Casimir bounds for spins 1/2 on a polyhedron of 14 triangles and 2 quadrilaterals

All 11 sites have spin s = 1/2. H = Σ J Sᵢ·Sⱼ over 25 bonds:
J = 1 on the path 1–2–…–11, 1–3, 1–7, 2–4, 2–7, 2–8, 3–6, 3–7, 4–11, 5–9, 5–10, 5–11, 6–9, 7–9, 8–11, 9–11
Bound E₀, the lowest of its 2048 energies, by splitting H into solvable pieces.

Bounds are rounded outwards (lower ones down, upper ones up). Gaps, the slack and its shares come from the printed numbers.

If H is a sum of pieces, E₀ is at least the sum of their lowest eigenvalues. S(A) sums the spins on the sites A, so S(A)² = Σ s(s+1) + 2Σ Sᵢ·Sⱼ. Two such spins of sizes a and b, coupled to c (written a ⊗ b → c), have S(A)·S(B) = [c(c+1) − a(a+1) − b(b+1)]/2. Images are under the 4 symmetries generated by (2 3)(5 11)(6 8) and (1 10)(2 5)(3 11)(6 8)(7 9).

Minimizing each bond, E₀ ≥ −25×(1/2)×(1/2 + 1) = −18.75. That would need S₇·S(1,2,3,6,8,9) = −6×0.75 = −4.5, below its minimum −2.

A star is a site with some of its neighbours. A linear program shares the couplings among stars:
  0.5 S₇·S(1,2,3,6,8,9) ≥ −0.5×(1/2)×(3 + 1) = −1; likewise S₉·S(5,6,7,8,10,11)
  0.5 S₂·S(1,3,4,7,8) ≥ −0.5×(1/2)×(5/2 + 1) = −0.875; likewise S₃·S(1,2,4,6,7), S₅·S(4,6,9,10,11) and S₁₁·S(4,5,8,9,10)
  0.5 S₄·S(2,3,5,11) ≥ −0.5×(1/2)×(2 + 1) = −0.75
  0.5 S₆·S(3,5,7,9) ≥ −0.5×(1/2)×(2 + 1) = −0.75; likewise S₈·S(2,7,9,11)
  0.5 S₁·S(2,3,7) ≥ −0.5×(1/2)×(3/2 + 1) = −0.625; likewise S₁₀·S(5,9,11)
Pairs in several pieces get their full J: 2×0.5 = 1 on 1–2, 1–7, 2–3, 2–4, 2–7, 2–8, 6–7, 7–9 (and pairs equivalent by symmetry). So E₀ ≥ −2×1 − 4×0.875 − 0.75 − 2×0.75 − 2×0.625 = −9. No weights do better: ⟨Sᵢ·Sⱼ⟩ = −0.375 on 1–2, 2–4; −0.5 on 1–7, 2–8, 7–9; −0.25 on 2–3, 2–7, 6–7 (and images) obeys all such inequalities at this energy. But it makes S(1,2,3,7)² = 3 + 2×(−2×0.375 − 0.5 − 3×0.25) = −1, below its minimum 0.

Adding triangles and tetrahedra:
  0.5 S₄·S(2,3,5,11) ≥ −0.5×(1/2)×(2 + 1) = −0.75
  0.25 S(1,2,3)² ≥ 0.25×(1/2)×(3/2) = 0.1875; likewise S(5,10,11)²
  0.25 S(1,2,7)² ≥ 0.25×(1/2)×(3/2) = 0.1875; likewise S(1,3,7)², S(5,9,10)² and S(9,10,11)²
  0.25 S(2,3,4)² ≥ 0.25×(1/2)×(3/2) = 0.1875; likewise S(4,5,11)²
  0.25 S(2,7,8)² ≥ 0.25×(1/2)×(3/2) = 0.1875; likewise S(3,6,7)², S(5,6,9)² and S(8,9,11)²
  0.5 S₆·S(3,5) ≥ −0.5×(1/2)×(1 + 1) = −0.5; likewise S₈·S(2,11)
  0.25 S(6,7,9)² ≥ 0.25×(1/2)×(3/2) = 0.1875; likewise S(7,8,9)²
Pairs in several pieces get their full J: 2×0.5 = 1 on 1–2, 1–7, 2–3, 2–4, 2–7, 2–8, 6–7, 7–9 (and pairs equivalent by symmetry). Subtract the squares' s(s+1) terms, 10.5×0.75 = 7.875. So E₀ ≥ −0.75 + 2×0.1875 + 4×0.1875 + 2×0.1875 + 4×0.1875 − 2×0.5 + 2×0.1875 − 7.875 = −7. Bicliques such as S(2,3)·S(1,4,7) gain nothing.

Any state's mean energy bounds E₀ from above. A collinear state with 2, 3, 5, 7, 11 down frustrates 2–3, 2–7, 3–7, 5–11, 6–9, 8–9, 9–10 and gives −18×0.25 + 7×0.25 = −2.75. In a coupled state Sᵢ acts as gᵢS(A) (projection theorem), with g = 1 at first. Joining A to B adds the energy K times the product S(A)·S(B), where K = Σ J gᵢgⱼ over the bonds between them:
  Align S(1,4) to 1: g = 1/2.
  Align S(5,7) to 1: g = 1/2.
  S(5,7) with S₉, 1 ⊗ 1/2 → 1/2: product (0.75 − 2 − 0.75)/2 = −1, K = 2×1×(1/2) = 1, energy −1; g scales by (2 − 1)/0.75 = 4/3 and −1/3.
  S₃ with S(5,7,9), 1/2 ⊗ 1/2 → 1: product (2 − 0.75 − 0.75)/2 = 0.25, K = 1×(2/3) = 2/3, energy 1/6; g scales by 1/2 and 1/2.
  S(3,5,7,9) with S₆, 1 ⊗ 1/2 → 1/2: product (0.75 − 2 − 0.75)/2 = −1, K = 1×(1/2) + 2×1×(1/3) + 1×(−1/6) = 1, energy −1; g scales by (2 − 1)/0.75 = 4/3 and −1/3.
  S(1,4) with S(3,5,6,7,9), 1 ⊗ 1/2 → 1/2: product (0.75 − 2 − 0.75)/2 = −1, K = 2×1×(1/2)×(2/3) + 2×1×(4/9)×(1/2) = 10/9, energy −10/9; g scales by (2 − 1)/0.75 = 4/3 and −1/3.
  S(1,3…7,9) with S₈, 1/2 ⊗ 1/2 → 1: product (2 − 0.75 − 0.75)/2 = 0.25, K = 1×(−4/27) + 1×(2/27) = −2/27, energy −1/54; g scales by 1/2 and 1/2.
  S(1,3…9) with S₂, 1 ⊗ 1/2 → 1/2: product (0.75 − 2 − 0.75)/2 = −1, K = 2×1×(1/3) + 1×(−1/9) + 1×(−2/27) + 1×(1/2) = 53/54, energy −53/54; g scales by (2 − 1)/0.75 = 4/3 and −1/3.
  S(1…9) with S₁₀, 1/2 ⊗ 1/2 → 1: product (2 − 0.75 − 0.75)/2 = 0.25, K = 1×(−8/81) + 1×(4/81) = −4/81, energy −1/81; g scales by 1/2 and 1/2.
  S(1…10) with S₁₁, 1 ⊗ 1/2 → 1/2: product (0.75 − 2 − 0.75)/2 = −1, K = 1×(2/9) + 1×(−4/81) + 1×(1/3) + 1×(2/81) + 1×(1/2) = 167/162, energy −167/162.
So E₀ ≤ −2×1 + 1/6 − 10/9 − 1/54 − 53/54 − 1/81 − 167/162 = −404/81, with S = 1/2.

method | certified E₀ | relative gap to −5.4057
25 bonds | ≥ −18.7500 | 247%
+ 259 stars | ≥ −9.0000 | 66%
+ 18 triangles and tetrahedra | ≥ −7.0000 | 29%
+ 31 bicliques | ≥ −7.0000 | 29%
+ mixtures of S(A)², S(B)², S(A)·S(B) on pairs, ≤ 6 connected sites, stars or bicliques (0.2 s) | ≥ −6.0917 | 13%
SDP, ⟨O†O⟩ ≥ 0 for O linear in the spins (20 moments, <0.1 s) | ≥ −9.1100 | 69%
SDP, O quadratic (296 moments, 0.2 s) | ≥ −5.6840 | 5.1%
collinear | ≤ −2.7500 | 49%
coupled | ≤ −4.9876 | 7.7%
diagonalization (blocks ≤ 165, <0.1 s) | −5.4058 to −5.4057 | 0

Uncertified ⟨Sᵢ·Sⱼ⟩, averaged over images, in the ground state (coupled state in brackets): −0.343 (−0.298) on 1–2, −0.089 (−0.105) on 1–7, 0.136 (0.080) on 2–3, −0.309 (−0.278) on 2–4, −0.100 (−0.071) on 2–7, −0.436 (−0.417) on 2–8, −0.041 (−0.046) on 6–7, −0.585 (−0.500) on 7–9. The last split's slack, −5.4057 + 7 = 1.5943, divides among its pieces by how far their means in that state (from unrounded correlations) exceed their minima:
piece | mean | minimum | share with images
0.25 S(1,2,7)² | 0.297 | 0.1875 | 27%
0.25 S(2,7,8)² | 0.274 | 0.1875 | 22%
0.25 S(2,3,4)² | 0.32 | 0.1875 | 17%
0.25 S(1,2,3)² | 0.288 | 0.1875 | 13%
0.5 S₄·S(2,3,5,11) | −0.62 | −0.75 | 8%
0.5 S₆·S(3,5) | −0.436 | −0.5 | 8%
0.25 S(6,7,9)² | 0.229 | 0.1875 | 5%

Diagonalization finds S = 1/2 for the ground state. It puts other total spins, led by 3/2, above −4.4933, so at least 0.9124 higher.